Two coupled potential curves

(a) A particle on the line with two internal states has H = −d²/dx² + [[V₁, C], [C, V₂]] (ħ²/2m = 1), with V₁ = x² + 2x, V₂ = 9x² − 2x + 4 and C = 5x. Enclose its lowest energy E₀.
(b) As in (a), with V₁ = x² + 4x.

Bounds are rounded outwards (lower ones down, upper ones up). Gaps and percentages come from the rounded numbers as printed.

(a) Each channel obeys −d²/dx² ≥ W′ − W² with a W of its own. So with Uᵢ = Vᵢ + Wᵢ′ − Wᵢ², H ≥ E if U₁ > E and (U₁ − E)(U₂ − E) ≥ C² everywhere.

Take W₁ = W₂ = 3x/4 + 1, and E = −2. Then
  U₁ − E = 7x²/16 + x/2 + 7/4 = (7/16)(x + 4/7)² + 45/28
  U₂ − E = 135x²/16 − 7x/2 + 23/4
  (U₁ − E)(U₂ − E) − C² = 945x⁴/256 + 43x³/16 − 303x²/32 − 13x/4 + 161/16 = (x − 1)²[(945/256)(x + 1289/945)² + 9817/120960] + (1/32)(x + 37/4)² + 225/512
so E₀ ≥ −2.

Upper bound. Put exp(−a(x − bᵢ)²/2) in channel i, with overlap exp(−a(b₁ − b₂)²/4). For a = 5/4, b₁ = −3/2 and b₂ = −5/4, the channels' energies are 5/8 + 2/5 − 3/4 = 11/40 and 5/8 + 18/5 + 329/16 = 1983/80, and their coupling is −55e^(−5/256)/8. So E₀ ≤ 401/32 − √((1961/160)² + 3025e^(−5/128)/64) < −1.456.

So −2.000 ≤ E₀ ≤ −1.456, a gap of 47% of the height above the lower adiabatic curve's minimum (1.16). Numerically (uncertified) E₀ ≈ −1.4882. On the same scale the lower bound misses it by 44%, and the upper by 2.8%.

(b) Take W₁ = W₂ = 5x/6 + 11/6, and E = −21/4. Then
  U₁ − E = 11x²/36 + 17x/18 + 49/18 = (11/36)(x + 17/11)² + 263/132
  U₂ − E = 299x²/36 − 91x/18 + 121/18
  (U₁ − E)(U₂ − E) − C² = 3289x⁴/1296 + 2041x³/324 − 46x²/9 − 1201x/162 + 5929/324 = (3289/1296)(x² + 314x/253 − 2)² + (245/297)(x + 22/7)² + 697x²/2277
so E₀ ≥ −21/4 = −5.25.

Take W₁ = 11x/12 + 2 and W₂ = x/2 + 5/6, and E = −26/5. Then
  U₁ − E = 23x²/144 + x/3 + 127/60 = (23/144)(x + 24/23)² + 2681/1380
  U₂ − E = 35x²/4 − 17x/6 + 1621/180
  (U₁ − E)(U₂ − E) − C² = 805x⁴/576 + 2129x³/864 − 155137x²/25920 − 647x/216 + 205867/10800 = (x − 4/3)²[(805/576)(x + 1783/805)² + 127457/695520] + (x + 322/135)² + 50041/58320
so E₀ ≥ −26/5 = −5.2.

For a = 1, b₁ = −9/4 and b₂ = −2, the channels' energies are 1/2 + 1/2 − 63/16 = −47/16 and 1/2 + 9/2 + 44 = 49, and their coupling is −85e^(−1/64)/8. So E₀ ≤ 737/32 − √((831/32)² + 7225e^(−1/32)/64) < −4.965.

So −5.200 ≤ E₀ ≤ −4.965, a gap of 22% of the height above the lower adiabatic curve's minimum (1.08). Numerically (uncertified) E₀ ≈ −4.9700. On the same scale the lower bounds −5.250 and −5.200 miss it by 26% and 21%, and the upper by 0.46%.